Bounds from concavity in the attractive Hubbard model on a chain with pentagons and three sites per cell at n = 1

Spin-½ electrons move on an infinite one-dimensional lattice with sites A, B and C in each cell. Each cell's bonds, with the far end's cell offset in brackets, are of three types:
  α: A–B
  β: B–C, C–B(1)
  γ: A–A(1)
Coordination numbers are 3 for A and B, and 2 for C.

  H = −Σ_bonds t T_ij + Σ_sites U d_i,

with T_ij = Σ_σ (c†_iσ c_jσ + h.c.), n_i = n_i↑ + n_i↓ and d_i = n_i↑ n_i↓. Here t = 1 and U = −4. There is n = 1 electron per site, and e is the ground-state energy per site. What do energy bounds at other values of U prove about w = ⟨∂H/∂U⟩ per site, in any ground state at U = −4?

Bounds on e and w are rounded outwards (lower ones down, upper ones up). Gaps come from the printed numbers.

Here w = (1/3)⟨d_i on A⟩ + (1/3)⟨d_i on B⟩ + (1/3)⟨d_i on C⟩, averaged over equivalent terms. The ground state at U = −4 is a trial state at any other U, so e(U) ≤ e(−4) + (U + 4)w. A lower bound at a larger U therefore limits w from below, and one at a smaller U from above.

Lower bounds come from Anderson's argument. In a symmetry-averaged state equivalent terms have equal means, so one cell of H − μ Σ n_i has the same mean as any cluster operator h with the same total coefficient for each type of term. That mean is at least the lowest level of h over all particle numbers. The coefficients are optimized on the sites A0 B0 C0 A1, and then on A0 B0 C0 A1 B1 C1 A2 B2, there with T_ij and S_i·S_j allowed on further pairs (S_i the spin at i), in 7 s a point. Sites are named by position, so B1 is site B of cell 1. Upper bounds are from matrix-product states of bond dimension up to 56. The gap between the two is given relative to the energy that the upper bound gains over uncorrelated sites, filled at random so as to minimize just the on-site terms.

At U = −4, with sites numbered from 1 as listed, the coefficients on four sites, at μ = −2, round to
  h = −T_12 − 2 T_23 − T_14 − 3.99 d_1 − 0.01 d_4 − 4 d_2 − 4 d_3 + 1.99 n_1 + 0.01 n_4 + 2 n_2 + 2 n_3.
With 0, 1, 2, … electrons the lowest levels are about 0.00, −0.60, −2.75, −3.17, −3.961, −3.18, −2.75, −0.60, 0.00. The proved minimum gives e ≥ [−3.9610 − 2 × 3]/3 ≥ −3.321.

At U = −8, the coefficients on four sites, at μ = −4, round to
  h = −T_12 − 2 T_23 − T_14 − 9.03 d_1 + 1.03 d_4 − 8 d_2 − 8 d_3 + 4.51 n_1 − 0.51 n_4 + 4 n_2 + 4 n_3.
The levels are about 0.00, −0.71, −1.81, −2.50, −2.641, −2.51, −1.81, −0.72, 0.00. The proved minimum gives e ≥ [−2.6409 − 4 × 3]/3 ≥ −4.881.

The table's other lower bounds, including all those on 8 sites, come from separate certificates that are not shown. Unless stated otherwise, what follows uses the better lower bound in each row.
U | lower bound, 4 sites | lower bound, 8 sites | upper bound | uncorrelated sites | gap
−16 | −8.497 | −8.223 | – | – | –
−12 | −6.640 | −6.296 | – | – | –
−8 | −4.881 | −4.437 | −4.394 | −4.000 | 11%
−6 | −4.067 | −3.564 | – | – | –
−4 | −3.321 | −2.766 | −2.685 | −2.000 | 12%
−3 | −2.980 | −2.404 | – | – | –
−2 | −2.663 | −2.070 | −1.980 | −1.000 | 9.2%
−1 | −2.372 | −1.767 | – | – | –
0 | −2.109 | −1.497 | – | – | –

The chords from U = −4 are:
  to −16: w ≤ (−2.685 + 8.223)/12 ≤ 0.462
  to −12: w ≤ (−2.685 + 6.296)/8 ≤ 0.452
  to −8: w ≤ (−2.685 + 4.437)/4 ≤ 0.438
  to −6: w ≤ (−2.685 + 3.564)/2 ≤ 0.440
  to −3: w ≥ (−2.404 + 2.685) ≥ 0.281
  to −2: w ≥ (−2.070 + 2.685)/2 ≥ 0.307
  to −1: w ≥ (−1.767 + 2.685)/3 ≥ 0.306
  to 0: w ≥ (−1.497 + 2.685)/4 ≥ 0.297
So 0.307 ≤ w ≤ 0.438, from U = −2 and −8. The trial state has 0.385 (uncertified). With four sites the range is 0.144 to 0.485. The short chord to −3 is not the best, and over so small a step the gap 0.081 amounts to 0.081 in w.

At U = −8 the best chords go to −6 and −12: w ≥ (−3.564 + 4.394)/2 ≥ 0.415 and w ≤ (−4.394 + 6.296)/4 ≤ 0.476, against 0.456 in the trial state.
At U = −2 the best chords go to 0 and −4: w ≥ (−1.497 + 1.980)/2 ≥ 0.241 and w ≤ (−1.980 + 2.766)/2 ≤ 0.393, against 0.320 in the trial state.
Thus w falls by at least 0.022 from U = −8 to −2. Concavity also fills in the table: e(−3.5) is at least the average of −2.766 and −2.404, so at least −2.585, and at most −2.685 + 0.5 × (0.438) ≤ −2.466.